Two electrons on a 3-sphere, between two solvable couplings

Two electrons on the surface of a 3-sphere in ℝ⁴ have H = −½(∇₁² + ∇₂²) + V, with V = 30/r along the chord r, for unit radius. For a radius of 30 bohr the energy is E/900 hartree. E is the lowest level of symmetry ³Pᵉ, whose states are functions of r times x₁y₂ − x₂y₁.

Bounds are rounded outwards (lower ones down, upper ones up), and λ's fraction of the way between the solvable couplings is rounded down. Relative errors come from the printed numbers.

Write the state as f(r) times the free state with orbital momenta 1 and 1. On f, H = 3 + K + V, and means ⟨…⟩ have the weight r⁴(4 − r²)^(3/2) on [0, 2]. Here Krᵏ = ¼k(k + 8) rᵏ − k(k + 3) rᵏ⁻². With V = λ/r and ε = E − 3, f = Σcₖrᵏ needs k(k + 3)cₖ = λcₖ₋₁ + [¼(k − 2)(k + 6) − ε]cₖ₋₂, with c₀ = 1.

To end at degree 5 the series needs ε = 65/4, and then c₁ = (1/4)λ, c₂ = −13/8 + (1/40)λ², c₃ = −(41/144)λ + (1/720)λ³, c₄ = 585/896 − (163/8064)λ² + (1/20160)λ⁴, c₅ = (23633/322560)λ − (421/537600)λ³ + (1/806400)λ⁵ and c₆ = −1105/21504 + (51343/17418240)λ² − (229/12441600)λ⁴ + (1/43545600)λ⁶. The largest zero of c₆, λ ≈ 24.30166, gives the nodeless ground state f ≈ 1 + 6.075r + 13.14r² + 13.01r³ + 6.016r⁴ + 1.052r⁵.

To end at degree 6 the series needs ε = 21, and then c₁ = (1/4)λ, c₂ = −21/10 + (1/40)λ², c₃ = −(181/480)λ + (1/720)λ³, c₄ = 6/5 − (373/13440)λ² + (1/20160)λ⁴, c₅ = (769/5120)λ − (611/537600)λ³ + (1/806400)λ⁵, c₆ = −1/5 + (2867/387072)λ² − (851/29030400)λ⁴ + (1/43545600)λ⁶ and c₇ = −(18707/1433600)λ + (247831/1354752000)λ³ − (73/145152000)λ⁵ + (1/3048192000)λ⁷. The largest zero of c₇, λ ≈ 32.06835, gives likewise f ≈ 1 + 8.017r + 23.61r² + 33.71r³ + 25.12r⁴ + 9.392r⁵ + 1.391r⁶.

ε(λ) is concave, being a minimum of linear functions, and λ = 30 lies at least 0.73368 of the way from 24.30166 to 32.06835, so ε ≥ 65/4 + 0.73368 × 19/4 ≥ 19.734. The two exact states, used as trial states, give the tangents 65/4 + 5.69834 × 0.618820 ≤ 19.7763 and 21 − 2.06835 × 0.605171 ≤ 19.7483, whose slopes are their means of 1/r.

At λ = 30 itself, take ε = 19.7, the best from a scan, and stop at degree 6, working with exact coefficients and rounding only for display:
f ≈ 1 + 7.5r + 20.53r² + 26.946r³ + 18.092r⁴ + 5.8560r⁵ + 0.67349r⁶
(K + V − 19.7)f ≈ 0.001619r⁵ + 0.8755r⁶.
Both are positive, so Barta gives ε ≥ 19.7.
With 20.41 and degree 5:
f ≈ 1 + 7.5r + 20.459r² + 26.532r³ + 17.167r⁴ + 4.8096r⁵
(K + V − 20.41)f ≈ −0.08536r⁴ − 20.01r⁵.
Their signs differ everywhere, so the mean energy is lower and ε ≤ 20.41.

⟨Krᵏ⟩ = 0 and ⟨r⟩ = μ = (4096/945)/π ≈ 1.379680 give ⟨r²⟩ = 2, ⟨r³⟩ = (24/11)μ, ⟨r⁴⟩ = 14/3, ⟨r⁵⟩ = (768/143)μ, ⟨r⁶⟩ = 12, ⟨r⁷⟩ = (2048/143)μ and ⟨r⁸⟩ = 33, and so on. So Barta's unrounded f has ⟨f²⟩ ≈ 101532, mean 19.7 + 0.04507410 and variance 0.0001322. The series ends at degree 7 with one change of sign at λ ≈ 27.66, where the second level is therefore at least 105/4, and it rises with λ, so Temple subtracts 0.0001322/(105/4 − 19.74507410).

Against the estimate ε ≈ 19.74505785 from 14 powers:
method | ε | relative error
chord | ≥ 19.734 | 0.056%
series of degree 6 | ≥ 19.7 | 0.23%
Temple | ≥ 19.7450537 | 2.1×10⁻⁵%
better tangent | ≤ 19.7483 | 0.016%
series of degree 5 | ≤ 20.41 | 3.4%
mean of Barta's f | ≤ 19.745075 | 8.7×10⁻⁵%
Hence 22.7450537 ≤ E ≤ 22.745075.